Saturation field of competing exchange on a modulated triangular lattice, J = (0.6, 0.4, −1)

Spins 1/2 sit on an infinite triangular lattice with a periodic pattern of couplings. Its 2D cell has four sites (A1 to A3, B), and A2(1,−1) is A2 shifted by (1,−1) cells. Each cell's twelve bonds form three symmetry classes:
class 1, J₁ = 0.6: A1–A2, A1–A3, A2–A3 (making triangles)
class 2, J₂ = 0.4: A1–A2(1,−1), A1–A3(1,0), A2–A3(0,1) (making triangles)
class 3, J₃ = −1: A1–B, A1–B(0,−1), A2–B, A2–B(−1,0), A3–B(−1,0), A3–B(0,−1) (making a connected net)
H = Σ J Sᵢ·Sⱼ − h Σ Sᶻᵢ counts each bond once, with ħ = 1. Bound h*, the least h at which the fully polarized state is a ground state.

Bounds are rounded outwards (lower ones down, upper ones up). Gaps come from the printed bounds.

Let p₁, p₂, p₃ average the singlet projector Π = 1/4 − S·S by class, and n average ν = 1/2 − Sᶻ. A cell's energy exceeds the polarized state's by −1.8 p₁ − 1.2 p₂ + 6p₃ + 4hn. Since 0 ≤ Πᵢⱼ ≤ νᵢ + νⱼ, and the antiferromagnetic couplings sum to 2 at A1 and 0 at B, h* ≤ 2.

Give a magnon, or one flipped spin, the amplitudes u = 0, 1, −1, 0 on A1, A2, A3, B in every cell. A bond's Π is then (Δu)²/2, and by class Σ(Δu)² is 2 × 1² + 2² = 6, 2 × 1² + 2² = 6 and 4 × 1² = 4. So h* ≥ (0.6 × 6 + 0.4 × 6 − 4)/(2 × 2) = 1/2 = 0.5.

This optimized state lies below the polarized one for h under its entry, by interval arithmetic.
state | h* ≥
one magnon, with Bloch phases (120°, −120°) per cell | 0.702
A search for compact bound states of two, three or four magnons found none that beats one magnon.

Spread the coefficients of −1.8 p₁ − 1.2 p₂ + 6p₃ + 4hn over a cluster to make an operator W, perhaps with added terms whose weights cancel over equivalent places. If W ≥ 0, then summing its symmetry copies shows that no state lies below the polarized one, so h* ≤ h. Here is one of 12 clusters tried with tuned weights, the best trade-off of bound and simplicity in its size range:
I, A1 with two of its six neighbours and three further sites: A1, A2, A3, B(−1,0), A1(−1,0), A1(−1,1)
The table has the best h at which a search by Newton's method certified each, to 0.001, with the number of free weights in brackets.
cluster | sites | equal weights | tuned weights | added pair terms | added three-site terms | gap relative to 0.702 | seconds
I | 6 | 1.408 | 0.703 (4) | 0.703 (8) | 0.703 (10) | 0.14% | 0.6

At h = 0.71, number the sites of I from 1 to 6 and share out these weights evenly:
Π, class 1, total −1.8: −1.19 over 1–2, 1–3; −0.61 over 2–3
Π, class 2, total −1.2: −1.2 over 2–6, 3–5
Π, class 3, total 6: 3.04 over 2–4, 3–4; 2.96 over 4–5, 4–6
ν, A sites, total 2.13: 0.9 over 1; 1.5 over 2, 3; −0.27 over 5, 6
ν, B sites, total 0.71: 0.71 over 4
With 1 to 6 flipped spins, W's lowest levels are 0.0037, 0.018, 0.11, 0.54, 1.1, 2.8. Interval Cholesky factorization proves W ≥ 0.0037 outside the polarized state, where it vanishes, so h* ≤ 0.71. The table's 0.703 comes from a separate certificate at that h, with the weights tuned to seven decimals.

The best upper bound is the table's entry for I with tuned weights, whose certificate isn't printed. So 0.702 ≤ h* ≤ 0.703. The two sides are only 0.001 apart.